Order of two Bloch levels at Γ in a tetragonal lattice with space group P4

A particle in the infinite continuum has H = −∇² + V, with

V = C₁ − C₂ − 0.5 C₃
C₁ = cos z
C₂ = cos x sin z + cos y sin z
C₃ = cos(2x − y) + cos(x + 2y)

The coordinates are the phases bᵢ·r of the cell's reciprocal basis, so ∇² = ∂x² + ∂y² + 1.5∂z², with energies in units of ħ²b₁²/2m. Reciprocal vectors G = (h, j, l) have integer entries, and |G|² = h² + j² + 1.5l².

At Bloch vector k = (0, 0, 0), sector A is odd under (x, y, z) → (−y, x, z). Sector B is even under (−y, x, z). Bound their lowest levels, E_A and E_B, and Δ = E_B − E_A.

Bounds are rounded outwards (lower ones down, upper ones up). Percentages, and bounds on Δ for this V, come from the printed numbers.

Term by term V ≥ −(1×1 + 1×2 + 0.5×2) = −4, and subdividing the cell proves V ≥ v = −3.24.

Sector A has symmetrized waves of kinetic energy 1, 2, 2.5, …, of which 13 are needed.

function | kinetic energy t | mean square
f₁ = cos x − cos y | 1 | 1
f₂ = sin x sin y | 2 | 1/4
f₃ = cos x cos z − cos y cos z | 2.5 | 1/2
f₄ = sin x sin y cos z | 3.5 | 1/8
f₅ = cos 2x − cos 2y | 4 | 1
f₆ = cos 2x cos z − cos 2y cos z | 5.5 | 1/2
f₇ = cos 2x sin z − cos 2y sin z | 5.5 | 1/2
f₈ = cos x cos 2z − cos y cos 2z | 7 | 1/2
f₉ = sin 2x sin 2y | 8 | 1/4
f₁₀ = sin 2x sin 2y cos z | 9.5 | 1/8
f₁₁ = cos(3x − y) − cos(x + 3y) | 10 | 1
f₁₂ = cos 2x sin 2z − cos 2y sin 2z | 10 | 1/2
f₁₃ = cos(3x − y) cos z − cos(x + 3y) cos z | 11.5 | 1/2

C₁f₁ = f₃
C₂f₁ = (1/2) f₇
C₃f₁ = f₂ − (1/2) f₅ − f₉ + (1/2) f₁₁
Vf₁ = −0.5 f₂ + f₃ + 0.25 f₅ − 0.5 f₇ + 0.5 f₉ − 0.25 f₁₁
C₁f₃ = (1/2) f₁ + (1/2) f₈
C₂f₃ = (1/4) f₁₂
C₃f₃ = f₄ − (1/2) f₆ − f₁₀ + (1/2) f₁₃
Vf₃ = 0.5 f₁ − 0.5 f₄ + 0.25 f₆ + 0.5 f₈ + 0.5 f₁₀ − 0.25 f₁₂ − 0.25 f₁₃

So f₁ has energy θ = 1, and squared couplings (after normalization) w₂ = 0.5²/4 = 0.0625, w₃ = 1²/2 = 0.5, w₅ = 0.25² = 0.0625, w₇ = 0.5²/2 = 0.125, w₉ = 0.5²/4 = 0.0625 and w₁₁ = 0.25² = 0.0625. Orthogonal to f₁ and f₃, H ≥ t + v ≥ 2 − 3.24 = −1.24. So E = −1.28 is a lower bound if the Schur complement of H − E on f₁ and f₃ is nonnegative. Each other function lowers that by at most the product of its couplings over t + v − E, which leaves [[a, b], [b, c]], with
a = 2.28 − 0.0625/0.04 − 0.0625/2.04 − 0.125/3.54 − 0.0625/6.04 − 0.0625/8.04 ≥ 0.633
c = 1.89 − 0.03125/1.54 − 0.03125/3.54 − 0.125/5.04 − 0.03125/7.54 − 0.03125/8.04 − 0.03125/9.54 ≥ 1.824
b = 0.5
As a > 0 and ac ≥ b², E_A ≥ −1.28. From above, f₁ + u f₃ has energy (1 + u + 1.25 u²)/(1 + 0.5 u²), and u = −0.56 gives E_A ≤ 0.72.

Sector B starts at t = 0, 1, 1.5, …, of which seven are needed.

function | t | mean square
g₁ = 1 | 0 | 1
g₂ = cos z | 1.5 | 1/2
g₃ = cos x sin z + cos y sin z | 2.5 | 1/2
g₄ = cos(2x − y) + cos(x + 2y) | 5 | 1
g₅ = cos 2z | 6 | 1/2
g₆ = cos(2x − y) cos z + cos(x + 2y) cos z | 6.5 | 1/2
g₇ = cos x sin 2z + cos y sin 2z | 7 | 1/2

C₁g₁ = g₂
C₂g₁ = g₃
C₃g₁ = g₄
Vg₁ = g₂ − g₃ − 0.5 g₄
C₁g₂ = (1/2) g₁ + (1/2) g₅
C₂g₂ = (1/2) g₇
C₃g₂ = g₆
Vg₂ = 0.5 g₁ + 0.5 g₅ − 0.5 g₆ − 0.5 g₇

Here θ = 0, and w₂ = 1²/2 = 0.5, w₃ = 1²/2 = 0.5 and w₄ = 0.5² = 0.25. Keeping g₁ and g₂, with E = −2.25 below 1 − 3.24:
a = 2.25 − 0.5/1.51 − 0.25/4.01 ≥ 1.856
c = 1.875 − 0.125/5.01 − 0.125/5.51 − 0.125/6.01 ≥ 1.806
b = 0.5
As a > 0 and ac ≥ b², E_B ≥ −2.25. From above, g₁ + u g₂ has energy (u + 0.75 u²)/(1 + 0.5 u²), and u = −0.56 gives E_B ≤ −0.28.

So far −2.97 ≤ Δ ≤ 1, which leaves the order open. Now let P project on a sector's n functions of least kinetic energy, listed above or not. Ritz's upper bound ignores the rest. Schur's lower bound keeps the couplings to them, but lowers V to −3.24 among them. Aronszajn's lowers W = V + 3.24 ≥ 0 to WP(PWP)⁻¹PW, and also bounds the second level, which Temple's inequality needs.

sector | n | Ritz (upper) | Schur | Aronszajn | Temple | (upper − best lower)/splitting | time
A | 1 | 1.00 | −1.29 | −1.25 | no bound | 204% | 4 ms
A | 4 | 0.68 | −0.07 | 0.09 | no bound | 53% | 4 ms
A | 9 | 0.65 | 0.52 | 0.53 | 0.31 | 11% | 4 ms
A | 20 | 0.604 | 0.587 | 0.587 | 0.511 | 1.5% | 6 ms
A | 47 | 0.59258 | 0.59239 | 0.59239 | 0.59024 | 0.017% | 9 ms
A | 104 | 0.5924279 | 0.5924250 | 0.5924250 | 0.5923660 | 0.00026% | 24 ms
B | 1 | 0.00 | −2.25 | −2.25 | no bound | 204% | 3 ms
B | 4 | −0.28 | −1.32 | −1.26 | no bound | 89% | 4 ms
B | 9 | −0.44 | −0.58 | −0.57 | −1.28 | 12% | 4 ms
B | 20 | −0.494 | −0.523 | −0.521 | −0.719 | 2.4% | 5 ms
B | 44 | −0.51122 | −0.51154 | −0.51153 | −0.51797 | 0.028% | 9 ms
B | 100 | −0.5114772 | −0.5114789 | −0.5114789 | −0.5115403 | 0.00015% | 23 ms

Hence −1.1039068 ≤ Δ ≤ −1.1039022, and B is lower. Among all the levels at this k (uncertified), E_A is band 5 and E_B is band 1.

First-order perturbation theory gives Δ = −1. Second order gives 1 − 0.0625/1 − 0.5/1.5 − 0.0625/3 − 0.125/4.5 − 0.0625/7 − 0.0625/9 ≈ 0.5397 for A, which is provably too low, by about 4.8% of |Δ|. For B it gives 0 − 0.5/1.5 − 0.5/2.5 − 0.25/5 ≈ −0.5833, which is provably too low, by about 6.5% of |Δ|.

With λV in place of V, the two unrounded second-order sums predict Δ ≈ −1 − 0.123 λ².

λ | predicted | certified Δ
−1 | −1.12 | [−1.11, −1.10]
0.25 | −1.01 | [−1.01, −1.00]
0.5 | −1.03 | [−1.03, −1.02]
1 | −1.12 | [−1.11, −1.10]
2 | −1.49 | [−1.50, −1.49]
4 | −2.97 | [−3.05, −3.04]